A particle in a convex octagon

The vertices are A(3, 0), B(6, 0), C(10, 4), D(8, 7), E(7, 8), F(4, 7), G(1, 3) and H(0, 1). Bound the lowest eigenvalue λ of the continuum −∇² with hard walls.

Bounds are rounded outwards (lower ones down, upper ones up), and mean energies are rounded up. Gaps and errors come from the printed bounds.

Each side has a linear function d that vanishes on it, and a point's distance from it is d/|∇d|.

side | function | length | value at (6, 4) | length/distance
AB | d₁ = y | 3 | 4 | 3/4
BC | d₂ = y + 6 − x | 4√2 | 4 | 2
CD | d₃ = 38 − 3x − 2y | √13 | 12 | 13/12
DE | d₄ = 15 − x − y | √2 | 5 | 2/5
EF | d₅ = x + 17 − 3y | √10 | 11 | 10/11
FG | d₆ = 4x + 5 − 3y | 5 | 17 | 25/17
GH | d₇ = 2x + 1 − y | √5 | 9 | 5/9
HA | d₈ = x + 3y − 3 | √10 | 15 | 2/3

The area is S = 48.5, the perimeter P = 27.237, and the last column adds up to Q = 7.8352. As 9d₂ + d₅ + 2d₆ = 81, the inradius is R ≤ 81/(9√2 + √10 + 10) ≤ 3.129. With j = 2.4048255… the first zero of J₀, the classical inequalities for convex regions give:

name | inequality | bound
Hersch | λ ≥ (π/2R)² | 0.2520
Makai | λ ≥ (πP/4S)² | 0.1945
Faber–Krahn | λ ≥ πj²/S | 0.3746
Pólya–Szegő | λ ≤ j²Q/2S | 0.4672
Pólya | λ ≤ (πP/2S)² | 0.7782

Next, |∇ψ|² = (1/13)(2∂xψ + 3∂yψ)² + (1/13)(3∂xψ − 2∂yψ)². The longest chords in these directions are (28/11)×(2, 3) (between E and (21/11, 4/11)) and (9/5)×(3, −2) (between F and (47/5, 17/5)). On a chord t×v, the squared derivative along v costs at least π²/t², so λ ≥ π²(121/10192 + 25/1053) ≥ 0.3514.

Barta's bound is the infimum of −∇²φ/φ for a positive φ. With φ = d₁^0.1 d₂^0.8 d₃^0.8 d₄^0.2 d₅^0.5 d₆^0.4 d₇^0.6 d₈^0.9 that ratio is

0.09/d₁² + 0.32/d₂² + 2.08/d₃² + 0.32/d₄² + 2.5/d₅² + 6/d₆² + 1.2/d₇² + 0.9/d₈² − 0.16/(d₁d₂) + 0.32/(d₁d₃) + 0.04/(d₁d₄) + 0.3/(d₁d₅) + 0.24/(d₁d₆) + 0.12/(d₁d₇) − 0.54/(d₁d₈) − 1.28/(d₂d₃) + 3.2/(d₂d₅) + 4.48/(d₂d₆) + 2.88/(d₂d₇) − 2.88/(d₂d₈) − 1.6/(d₃d₄) − 2.4/(d₃d₅) + 3.84/(d₃d₆) + 3.84/(d₃d₇) + 12.96/(d₃d₈) − 0.4/(d₄d₅) + 0.16/(d₄d₆) + 0.24/(d₄d₇) + 1.44/(d₄d₈) − 5.2/(d₅d₆) − 3/(d₅d₇) + 7.2/(d₅d₈) − 5.28/(d₆d₇) + 3.6/(d₆d₈) + 1.08/(d₇d₈).

Exact Bernstein coefficients on 19 triangles show it to be at least 0.329. At (5.4, 3.9), where d = (3.9, 4.5, 14, 5.7, 10.7, 14.9, 7.9, 14.1), it is 0.3302. This bound is below Faber–Krahn's.

Crouzeix–Raviart elements prove λ₂ ≥ 0.851, so Temple's bound is mean − variance/(0.851 − mean). The trial states are d₁d₂d₃d₄d₅d₆d₇d₈ times a polynomial. The mean energy and variance below belong to the polynomial that is best for Temple, and Rayleigh's upper bound has its own.

degree | terms | mean | variance | Temple | Rayleigh | gap/Rayleigh | time
0 | 1 | 0.4884 | 0.17355 | 0.0097 | 0.4884 | 98% | 8 ms
1 | 3 | 0.49895 | 0.15689 | 0.0533 | 0.4784 | 89% | 9 ms
2 | 6 | 0.4794 | 0.1394 | 0.1042 | 0.4426 | 76% | 10 ms
4 | 15 | 0.4714 | 0.11932 | 0.1570 | 0.4276 | 63% | 20 ms
6 | 28 | 0.4611 | 0.09633 | 0.2140 | 0.4229 | 49% | 30 ms
8 | 45 | 0.4540 | 0.07635 | 0.2616 | 0.4213 | 38% | 40 ms

Lehmann–Goerisch with 1116 quintic finite-element functions gives 0.4197029 ≤ λ ≤ 0.4197033. Measured from the latter, Temple's error at degree 8 is about 99 times Rayleigh's. At G, with 169.7°, ψ grows as r^1.06, but these polynomials as r².